Ising model on the hexagonal diamond lattice, with J₁, J₁′, J₂, J₃ and h

The infinite hexagonal diamond lattice has sites (1,0,−1), (0,0,0), (0,0,3), (1,0,4), repeated with periods (1,1,0), (−1,2,0) and (0,0,8), with metric R² = 8x² + 8xy + 8y² + z². Each site has a spin σ = ±1, and H = Σ J σᵢσⱼ − Σ h σᵢ, counting each pair once, with couplings labelled by symmetry class.

class | R² | example | pairs per site
1 | 9 | (1,0,−1) to (0,0,0), Δz = ±1 | 3/2
1′ | 9 | (0,0,0) to (0,0,3), Δz = ±3 | 1/2
2 | 24 | (0,0,0) to (1,1,0), Δz = 0 | 3
3 | 25 | (0,0,−5) to (0,0,0) | 1/2

Bound the ground-state energy per site, E₀, for (J₁, J₁′, J₂, J₃, h) = (5, −1, 2, −1, 26), (−20, 19, 4, −13, 3), (5, 5, 1, −1, 20) and (10, −2, 2, −5, 22).

With spatial averages M = ⟨σ⟩ and C = ⟨σᵢσⱼ⟩, the energy per site is E = (3/2)J₁C₁ + (1/2)J₁′C₁′ + 3J₂C₂ + (1/2)J₃C₃ − hM. An inequality that holds in every state of a small cluster can be averaged over all the cluster's symmetry images. That makes it a linear constraint on these moments in any configuration, periodic or not. Below, a, b, c, … are the values on a cluster's sites, in order, and brackets give the classes of their pairs. Each step adds a constraint that the last optimum violates, and minimizes E again. The steps were picked from a wider search, with the final certificate known.

For (5, −1, 2, −1, 26), E = −26M + (15/2)C₁ − (1/2)C₁′ + 6C₂ − (1/2)C₃. Term by term, E ≥ −81/2 at the moments (M, C₁, C₁′, C₂, C₃) = (1, −1, 1, −1, 1).
On the pair a (1,0,−1), b (0,0,0) [in class 1], L₁ = ⟨(1−a)(1−b)⟩ = 1 − 2M + C₁ ≥ 0. It was −2 at the last optimum; now linear programming gives E ≥ −51/2 at (1, 1, 1, −1, 1).
On (0,0,0), (1,1,0) [in class 2], L₂ = ⟨(1−a)(1−b)⟩ = 1 − 2M + C₂ ≥ 0. It was −2; now E ≥ −29/2 at (0, −1, 1, −1, 1).
On the equilateral triangle a (2,−1,0), b (0,0,0), c (1,1,0) [all pairs in class 2], ⟨(a+b+c)²⟩ = 3 + 6C₂ ≥ 1, as the sum is odd, so L₃ = 1 + 3C₂ ≥ 0. It was −2; now E ≥ −85/6 at (1/3, −1/3, 1, −1/3, 1).
On the tetrahedron a (1,0,−1), b (2,−1,0), c (0,0,0), d (1,1,0) [ab, ac, ad in class 1; bc, bd, cd in 2], ⟨(a+b+c+d−1)²⟩ = 5 − 8M + 6C₁ + 6C₂ ≥ 1, so L₄ = 2 − 4M + 3C₁ + 3C₂ ≥ 0. It was −4/3; now E ≥ −14 at (1/2, 0, 1, 0, 1).
The certificate is E + 14 = (57/8)L₁ + (45/8)L₂ + (1/8)L₄ + (1/2)(1 − C₁′) + (1/2)(1 − C₃), in which no term is negative. From above, a search of periodic cells suggests σ = −1 only at (0,2,−1), (0,0,0), (0,0,3), (0,2,4), with periods (0,0,8), (2,2,0), (−2,4,0) (16-site cell). Per cell 12 of 24, 0 of 8, 24 of 48 and 0 of 8 pairs are antiparallel, which matches the optimum, so E₀ = −14.
Relative to the ordering energy (a uniformly random configuration’s energy minus this one’s), 14, the gap went 189%, 82%, 3.6%, 1.2%, 0, and dropping one constraint reopens it to 68% (L₁), 54% (L₂) or 1.2% (L₄). For general couplings the multipliers are (3J₁ − 18J₂ + 3h)/8 on L₁, (6J₂ + 3h − 9J₁)/8 on L₂, (3J₁ + 6J₂ − h)/8 on L₄, −J₁′/2 on (1 − C₁′) and −J₃/2 on (1 − C₃). Varying J₁′ alone, the proof holds for J₁′ ≤ 0.

For (−20, 19, 4, −13, 3), E = −3M − 30C₁ + (19/2)C₁′ + 12C₂ − (13/2)C₃. With L₁ to L₄, E ≥ −51 at (1/3, 1, −1, −1/3, 1).
On (1,0,−1), (0,0,0), (1,1,0) [ab, ac in 1; bc in 2], (b+c−a)² ≥ 1 gives L₅ = 1 − 2C₁ + C₂ ≥ 0. It was −4/3; now E ≥ −37 at (1, 1, −1, 1, 1).
On (0,0,0), (0,0,3) [in class 1′], L₆ = ⟨(1−a)(1−b)⟩ = 1 − 2M + C₁′ ≥ 0. It was −2; now E ≥ −34 at (0, 1, −1, 1, 1).
On a (0,0,0), b (1,0,−1), c (1,0,4), d (0,0,3) [ab, cd in 1; da in 1′; bc in 3], one of a = b, b = c, c = d, d ≠ a must fail. Their failure rates obey 2(1 − C₁)/2 + (1 − C₃)/2 + (1 + C₁′)/2 ≥ 1, or L₇ = 2 − 2C₁ + C₁′ − C₃ ≥ 0. It was −2; now E ≥ −77/3 at (0, 1/3, −1, −1/3, 1/3).
On (1,0,−1), (0,0,0), (0,0,3) [ab in 1; bc in 1′; ac in a further class 2′, with R² = 24], (b+c−a)² ≥ 1 gives 1 − C₁ + C₁′ − C₂′ ≥ 0. On a (1,0,−1), b (2,−1,0), c (0,0,0), d (1,1,0), e (1,0,4) [ab, ac, ad in 1; bc, bd, cd in 2; be, ce, de in 2′; ae in 3], ⟨(b+c+d+e−a)²⟩ = 5 − 6C₁ + 6C₂ − 2C₃ + 6C₂′ ≥ 1, so 2 − 3C₁ + 3C₂ − C₃ + 3C₂′ ≥ 0. Adding these two with weights 3 and 1 cancels C₂′ and leaves L₈ = 5 − 6C₁ + 3C₁′ + 3C₂ − C₃ ≥ 0. It was −4/3; now E ≥ −74/3 at (1/3, 1/3, −1/3, −1/3, 1).
On (1,0,−1), (0,0,0), (1,0,4) [ab in 1; bc in 2′; ac in 3], (b+c−a)² ≥ 1 gives 1 − C₁ − C₃ + C₂′ ≥ 0. On the centred tetrahedron a (1,0,−4), b (1,0,−1), c (2,−1,0), d (0,0,0), e (1,1,0) [bc, bd, be in 1; ab in 1′; cd, ce, de in 2; ac, ad, ae in 2′], ⟨(c+d+e−a−b)²⟩ = 5 − 6C₁ + 2C₁′ + 6C₂ − 6C₂′ ≥ 1, so 2 − 3C₁ + C₁′ + 3C₂ − 3C₂′ ≥ 0. Adding these two with weights 3 and 1 cancels C₂′ and leaves L₉ = 5 − 6C₁ + C₁′ + 3C₂ − 3C₃ ≥ 0. It was −4/3; now E ≥ −95/4 at (1/4, 1/2, −1/2, 0, 1/2).
On a (1,0,−1), b (2,−1,0), c (0,0,0), d (1,1,0), e (0,0,3), f (1,1,3), g (1,0,4), add these lines, whose means follow the arrows:
  4a − 2(b + c + d + g) → −4M
  −3(eg + fg) − 4(ab + ac + ad) → −18C₁
  3(ce + df) → 6C₁′
  2(bc + bd + cd) → 6C₂
  −4ag → −4C₃
  2bg − (cg + dg) → 0, in class 2′
Over 2⁷ states the least sum is −14, so L₁₀ = 7 − 2M − 9C₁ + 3C₁′ + 3C₂ − 2C₃ ≥ 0. It was −1/2; now E ≥ −23 at (0, 1/2, −1/2, 0, 1/2).
The certificate is E + 23 = (9/4)L₅ + (3/4)L₇ + (5/4)L₈ + (1/2)L₉ + (3/2)L₁₀. Take σ = −1 only at (0,−1,−1), (1,0,−1), (−1,1,−1), (3,2,−1), (2,−1,0), (0,0,0), (4,1,0), (2,2,0), (0,0,3), (1,1,3), (−1,2,3), (0,3,3), (0,−1,4), (1,0,4), (−1,1,4), (0,2,4), with periods (3,0,8), (−3,0,8), (−2,4,8) (32-site cell). Per cell 12 of 48, 12 of 16, 48 of 96 and 4 of 16 pairs are antiparallel, which matches the optimum, so E₀ = −23.
Relative to the ordering energy, 23, the gap went 122%, 61%, 48%, 12%, 7.2%, 3.3%, 0, and dropping one constraint reopens it to 9.8% (L₅), 3.3% (L₇), 7.2% (L₈), 2.9% (L₉) or 3.3% (L₁₀). As C₁′ = −1/2 − (3/4)L₅ + (3/8)L₈ − (1/8)L₉, any configuration within ε of E₀ has −1/2 − (1/3)ε ≤ C₁′ ≤ −1/2 + (3/10)ε.

For (5, 5, 1, −1, 20), E = −20M + (15/2)C₁ + (5/2)C₁′ + 3C₂ − (1/2)C₃. With L₁ to L₁₀, E ≥ −21/2 at (1/2, 0, 0, 0, 1).
On the tetrahedron a (1,0,−1), b (0,0,0), c (1,1,0), d (1,0,4) [ab, ac in 1; bc in 2; bd, cd in 2′; ad in 3], ⟨(a+b+c−d−1)²⟩ = 5 − 4M + 4C₁ + 2C₂ − 2C₃ − 4C₂′ ≥ 1, so 2 − 2M + 2C₁ + C₂ − C₃ − 2C₂′ ≥ 0. On the centred tetrahedron a (1,0,−4), b (1,0,−1), c (2,−1,0), d (0,0,0), e (1,1,0) [bc, bd, be in 1; ab in 1′; cd, ce, de in 2; ac, ad, ae in 2′], ⟨(a+b+c+d+e−2)²⟩ = 9 − 20M + 6C₁ + 2C₁′ + 6C₂ + 6C₂′ ≥ 1, so 4 − 10M + 3C₁ + C₁′ + 3C₂ + 3C₂′ ≥ 0. Adding these two with weights 3 and 2 cancels C₂′ and leaves L₁₁ = 14 − 26M + 12C₁ + 2C₁′ + 9C₂ − 3C₃ ≥ 0. It was −2; now E ≥ −61/6 at (1/2, 0, 0, 0, 1/3).
On the centred tetrahedron a (1,0,−4), b (1,0,−1), c (2,−1,0), d (0,0,0), e (1,1,0) [bc, bd, be in 1; ab in 1′; cd, ce, de in 2; ac, ad, ae in 2′], ⟨(a+b+c+d+e−2)²⟩ = 9 − 20M + 6C₁ + 2C₁′ + 6C₂ + 6C₂′ ≥ 1, so 4 − 10M + 3C₁ + C₁′ + 3C₂ + 3C₂′ ≥ 0. On a (1,0,−1), b (2,−1,0), c (0,0,0), d (1,1,0), e (1,0,4) [ab, ac, ad in 1; bc, bd, cd in 2; be, ce, de in 2′; ae in 3], ⟨(a+b+c+d−e−2)²⟩ = 9 − 12M + 6C₁ + 6C₂ − 2C₃ − 6C₂′ ≥ 1, so 4 − 6M + 3C₁ + 3C₂ − C₃ − 3C₂′ ≥ 0. Adding these two cancels C₂′ and leaves L₁₂ = 8 − 16M + 6C₁ + C₁′ + 6C₂ − C₃ ≥ 0. It was −1/3; now E ≥ −141/14 at (3/7, −1/7, −1/7, 1/21, 3/7).
The certificate is E + 141/14 = (30/7)L₁ + (3/14)L₄ + (29/14)L₆ + (1/14)L₁₁ + (2/7)L₁₂. Take σ = −1 only at (2,1,−1), (0,2,−1), (0,0,0), (1,4,0), (3,0,3), (2,2,3), (1,0,4), (0,2,4), with periods (1,1,8), (−3,0,8), (2,−4,8) (28-site cell). Per cell 24 of 42, 8 of 14, 40 of 84 and 4 of 14 pairs are antiparallel, which matches the optimum, so E₀ = −141/14.
Relative to the ordering energy, 141/14, the gap went 4.3%, 0.95%, 0, and dropping one constraint reopens it to 47% (L₁), 4.3% (L₄), 24% (L₆), 0.95% (L₁₁) or 0.95% (L₁₂). The simpler choice of σ = −1 only at (0,2,−1), (0,0,0), (0,3,3), (2,1,4), with periods (0,0,8), (2,2,0), (−2,4,0) (16-site cell) has moments (1/2, 0, 0, 0, 0), so the certificate's nonzero term is L₁₁ = 1, and it lies (1/14)·1 = 1/14 above the lower bound.

For (10, −2, 2, −5, 22), E = −22M + 15C₁ − C₁′ + 6C₂ − (5/2)C₃. With L₁ to L₁₂, E ≥ −33/2 at (0, −1, 1, 1/3, 1).
On the sites of L₅, (a+b+c)² ≥ 1 gives L₁₃ = 1 + 2C₁ + C₂ ≥ 0. It was −2/3; now E ≥ −157/10 at (1/5, −3/5, 1, 1/5, 1).
On a (1,0,−1), b (2,1,−1), c (0,2,−1), d (2,−1,0), e (0,0,0), f (3,0,0), g (1,1,0), k (−1,2,0), l (2,2,0), m (0,3,0), add:
  −(d + e + f + k + l + m) − 3(a + b + c) − 5g → −20M
  3(ag + bg + cg) + 2(ad + ae + bf + bl + ck + cm) → 21C₁
  ab + ac + bc + de + dg + eg + fg + fl + gk + gl + gm + km − (df + ek + lm) → 9C₂
Over 2¹⁰ states the least sum is −14, so L₁₄ = 14 − 20M + 21C₁ + 9C₂ ≥ 0. It was −4/5; now E ≥ −31/2 at (1/4, −1/2, 1, 1/6, 1).
The certificate is E + 31/2 = 6L₁ + (5/4)L₄ + (1/4)L₁₄ + (1 − C₁′) + (5/2)(1 − C₃). Take σ = −1 only where 2x − 5y ≡ 0, 3, 11, 14, 15, 23 mod 24 (32-site cell). Per cell 36 of 48, 0 of 16, 40 of 96 and 0 of 16 pairs are antiparallel, which matches the optimum, so E₀ = −31/2.
Relative to the ordering energy, 31/2, the gap went 6.5%, 1.3%, 0, and dropping one constraint reopens it to 20% (L₁), 3.6% (L₄) or 1.3% (L₁₄). For general couplings the multipliers are (3h − 3J₁ − 6J₂)/4 on L₁, (22J₂ + 3h − 9J₁)/16 on L₄, (3J₁ − 2J₂ − h)/16 on L₁₄, −J₁′/2 on (1 − C₁′) and −J₃/2 on (1 − C₃). Varying h alone, the proof holds for 46/3 ≤ h ≤ 26. Above 26 the structure is beaten by σ = −1 only at (0,2,−1), (0,0,0), (0,0,3), (0,2,4), with periods (0,0,8), (2,2,0), (−2,4,0) (16-site cell), with moments (1/2, 0, 1, 0, 1).

The searches whose results were kept took 1 s.